Lower bounds from spin-reflection positivity for an acyclic C₁₀H₁₂ hydrocarbon in the Pariser–Parr–Pople model

The molecule is C₁₀H₁₂, with the SMILES C=CC=CC=CC(=C)C=C. Its 10 carbons, numbered in that order, have one π orbital each, and the nine bonds are 1–2–…–8, 9–10 and 7–9. The Hamiltonian is H = −Σ tᵢⱼhᵢⱼ + U Σ nᵢ↑nᵢ↓ + Σ Vᵢⱼ(nᵢ − 1)(nⱼ − 1), where hᵢⱼ = Σσ (c†ᵢσ cⱼσ + h.c.) hops along a bond. The hopping tᵢⱼ is 2.2 eV on 2–3, 4–5, 6–7 and 7–9, and 2.6 eV on the other bonds, with U = 11.13 eV. The geometry is idealized as flat, with bonds of 1.4 Å and 120° angles; 1–2–3–4, 2–3–4–5, 3–4–5–6, 4–5–6–7, 5–6–7–9 and 6–7–9–10 are trans. The last sum has each pair of atoms once. At r Å apart, Vᵢⱼ is the Mataga–Nishimoto form U/(1 + Ur/14.4) rounded to 0.01 eV, which at the shortest distances gives 5.35 eV at 1.40 Å, 3.87 eV at 2.425 Å and 3.52 eV at 2.80 Å.

E(M) is the lowest energy of this finite lattice model with 10 π electrons and Sᶻ = M, that is, with total spin at least M. We certify these energies and the spin gap.

Bounds are rounded outwards (lower ones down, upper ones up), unless marked ≈. Differences and percentages come from the printed numbers, and errors marked < are rounded up.

Atoms 1, 3, 5, 7 and 10 form one sublattice, against five in the other, and we start from half the difference, M = 0. Exchange particles and holes for the down spins, with a sign on one sublattice. A state becomes a 252×252 matrix W, indexed by the occupations a of five up electrons and b of five down holes. H acts as L(W) = TW + WT + D∘W, where T is the spinless hopping, ∘ multiplies entries, and D(a, b) = ½Σᵢⱼ Vᵢⱼ(aᵢ − bᵢ)(aⱼ − bⱼ) with Vᵢᵢ = 11.13 eV. Moving one electron from atom 1 to 2 costs D = 11.13 − 5.35 = 5.78 eV. The matrix V has no eigenvalue below 4.72 eV, so the cross term −a·Vb is minus a Gram matrix.

Replacing a Hermitian W by |W| can't raise that term and changes no other, so some lowest state has W₀ ⪰ 0 (Lieb). If W ≻ 0 and L(W) ⪰ eW, then E(0) tr(W₀W) = tr(W₀L(W)) ≥ e tr(W₀W). This matrix form of Barta's bound needs only 252×252 factorizations for 63,504 amplitudes. The Hückel levels are ±4.7733, ±4.1013, ±2.9434, ±1.9393 and ±1.0632 eV. W = 1 has L(W) = 2T, so the lowest five give e ≈ 2×(−14.8205) = −29.6410 eV. The best determinant found gives −15.33637 eV and a converged Lanczos vector −17.95206 eV. Errors below are measured from the latter, as shares of the correlation energy between the two, 2.61569 eV.

The matrix exp(−βT) is a projected spin-density-wave state, and multiplying its entries by exp(−gD), a Jastrow factor, keeps it positive (β and g are in 1/eV). With tr W² = 1 and δ = 10⁻⁷ added to the diagonal, the largest e and the Rayleigh quotient bracket E(0) (a dash is below −100):

β | g = 0 | g = 0.02 | g = 0.05 | g = 0.07 | g = 0.1
0.15 | [−21.4, −12.4] | [−22.0, −11.7] | [−22.8, −10.4] | [−23.4, −9.6] | [−24.1, −8.4]
0.3 | [−56, −15.9] | [−23.4, −15.8] | [−19.7, −15.3] | [−20.3, −14.7] | [−21.3, −13.6]
0.4 | [–, −16.2] | [−53, −16.6] | [−19.0, −16.6] | [−19.2, −16.3] | [−20.2, −15.4]
0.7 | [–, −15.4] | [–, −16.4] | [−40, −17.44] | [−23.0, −17.66] | [−19.8, −17.45]
1.5 | [–, −14.6] | [–, −15.8] | [−68, −17.11] | [−49, −17.55] | [−36, −17.65]
3 | [–, −14.5] | [–, −15.7] | [−92, −17.03] | [−68, −17.49] | [−51, −17.61]

The best lower bound here, at β = 0.4 and g = 0.05, errs by 40%, and the best upper bound, at β = 0.7 and g = 0.07, by 11%. Lanczos vectors grown from W = 1 needn't be positive, so δ is tuned for their lower bounds.

steps | least eigenvalue of W | δ | E(0) ≥ | error | E(0) ≤ | error
4 | −0.04 | 0.1 | −21.87 | 150% | −14.602 | 128%
8 | −0.01 | 0.1 | −20.54 | 99% | −17.681 | 10%
12 | −0.004 | 0.03 | −22.61 | 178% | −17.9433 | 0.33%
16 | −3×10⁻⁴ | 0.003 | −21.31 | 128% | −17.95169 | 0.014%
24 | −9×10⁻⁶ | 10⁻⁴ | −18.24 | 11% | −17.95206 | <0.0004%

After 73 Lanczos steps, W's eigenvalues begin 0.849, 0.276, 0.235, 0.203 and 0.184, and two of the 252 are below 10⁻⁷. With δ = 10⁻⁹ it proves −17.95208 ≤ E(0) ≤ −17.95206 eV, in 0.4 s. Other sectors go the same way.

M | size of W | free electrons | E(M) ≥ | E(M) ≤ | E(M) − E(M − 1)
0 | 252 | −29.6410 | −17.9521 | −17.9520 | –
1 | 210 | −27.5146 | −16.3436 | −16.3435 | [1.6084, 1.6086]
2 | 120 | −23.6360 | −13.8895 | −13.8894 | [2.4540, 2.4542]
3 | 45 | −17.7492 | −10.3163 | −10.3162 | [3.5731, 3.5733]
4 | 10 | −9.5466 | −5.4935 | −5.4934 | [4.8227, 4.8229]
5 | 1 | 0.0000 | 0.0000 | 0.0000 | [5.4934, 5.4935]

So the ground state is a singlet, and the lowest state of higher spin is 1.6084 to 1.6086 eV above it, against 2.1264 eV for free electrons.